Two spinless fermions in a box with a barrier, in one dimension

Two spinless fermions (ħ = m = 1) move in the continuum between hard walls at x = ±4, in the potential v(x) = 4χ[0.25, 0.75], where χ is 1 on its interval and 0 elsewhere. They have the Gaussian repulsion w(r) = exp(−4r²). E is the lowest level, and E′ the second level.

Bounds, including those on one-particle levels and Onsager's cost, are rounded outwards (lower ones down, upper ones up). Tabulated gaps come from the printed numbers.

The lowest one-particle levels are:
orbital | free wavenumber | energy to first order in v | certified at least
1 | (1/8)π | 0.077106 + 0.479489 | 0.225797
2 | (1/4)π | 0.308425 + 0.077732 | 0.375831
3 | (3/8)π | 0.693957 + 0.340233 | 0.910726
4 | (1/2)π | 1.233701 + 0.250000 | 1.479775
Dropping w gives E ≥ 0.225797 + 0.375831 = 0.601628.

Onsager: w is positive definite, so the two particles with countercharges 0.3 and 0.4 at −1.75 and 2.25 have energy ≥ 0, self-terms included. In place of their repulsion, v gains 0.3w(|x + 1.75|) + 0.4w(|x − 2.25|), at a cost of ½(2 + 0.3² + 0.4²)w(0) + 0.12w(4) ≤ 1.126. The new levels give E ≥ 0.328 + 0.544 − 1.126 = −0.254, worse than dropping w.

A preliminary trial state gives E ≤ 0.61. Bazley's inequality w ≥ P[P(w + c)⁻¹P]⁻¹P − c holds for any projection P and shift c > 0. If P keeps the orbital products with energy under the cutoff 0.61 + c, all others stay at or above 0.61, and a finite matrix gives the bound. For the orbitals (1,2) alone, ⟨w⟩ ≈ 0.02055 − 0.01999 ≈ 0.00056 would become 1/1.99853 − 0.5 ≈ 0.00037 at c = 0.5. The cutoff 1.11 keeps one state and gives 0.601. The best trial state's main configurations in the first eight orbitals have these uncertified weights.
orbitals | energy | in that matrix's lowest state | in the best trial state
(1,2) | 0.225797 + 0.375831 = 0.601628 | 1.0000 | 1.0000
all others | – | under 0.0005 | under 0.0005

Rayleigh–Ritz gives upper bounds, and gaps are relative to w's effect, 0.000579.
c | cutoff | states | lower | upper | gap | time
0.5 | 1.11 | 1 | 0.60199 | 0.60224 | 43% | 20 ms
1 | 1.61 | 3 | 0.60206 | 0.60223 | 29% | 20 ms
3 | 3.61 | 12 | 0.602126 | 0.602221 | 16% | 20 ms
10 | 10.61 | 43 | 0.602151 | 0.602211 | 10% | 20 ms
30 | 30.61 | 135 | 0.602154 | 0.602207 | 9.2% | 40 ms
So 0.602154 ≤ E ≤ 0.602207. Even without w, the enclosures of the orbital energies would leave a gap of 5.2×10⁻⁵. The trial state has ⟨w⟩ ≈ 0.000496 and largest natural occupations 1.000, 1.000, under 0.001, under 0.001.

The same method encloses the other states.
state | bound without w | main orbitals and weight | lower | upper | minus E
second level | 1.136523 | (1,3), over 99% | 1.15727 | 1.15738 | [0.555063, 0.555226]
third level | 1.286557 | (2,3), over 99% | 1.289829 | 1.289927 | [0.687622, 0.687773]

Other repulsions give:
w | E | E′ − E
0.1 exp(−4r²) | [0.60168, 0.60174] | [0.53698, 0.53714]
0.25 exp(−4r²) | [0.60176, 0.60182] | [0.54014, 0.54031]
0.5 exp(−4r²) | [0.60189, 0.60196] | [0.54527, 0.54545]
1.5 exp(−4r²) | [0.60239, 0.60245] | [0.56422, 0.56441]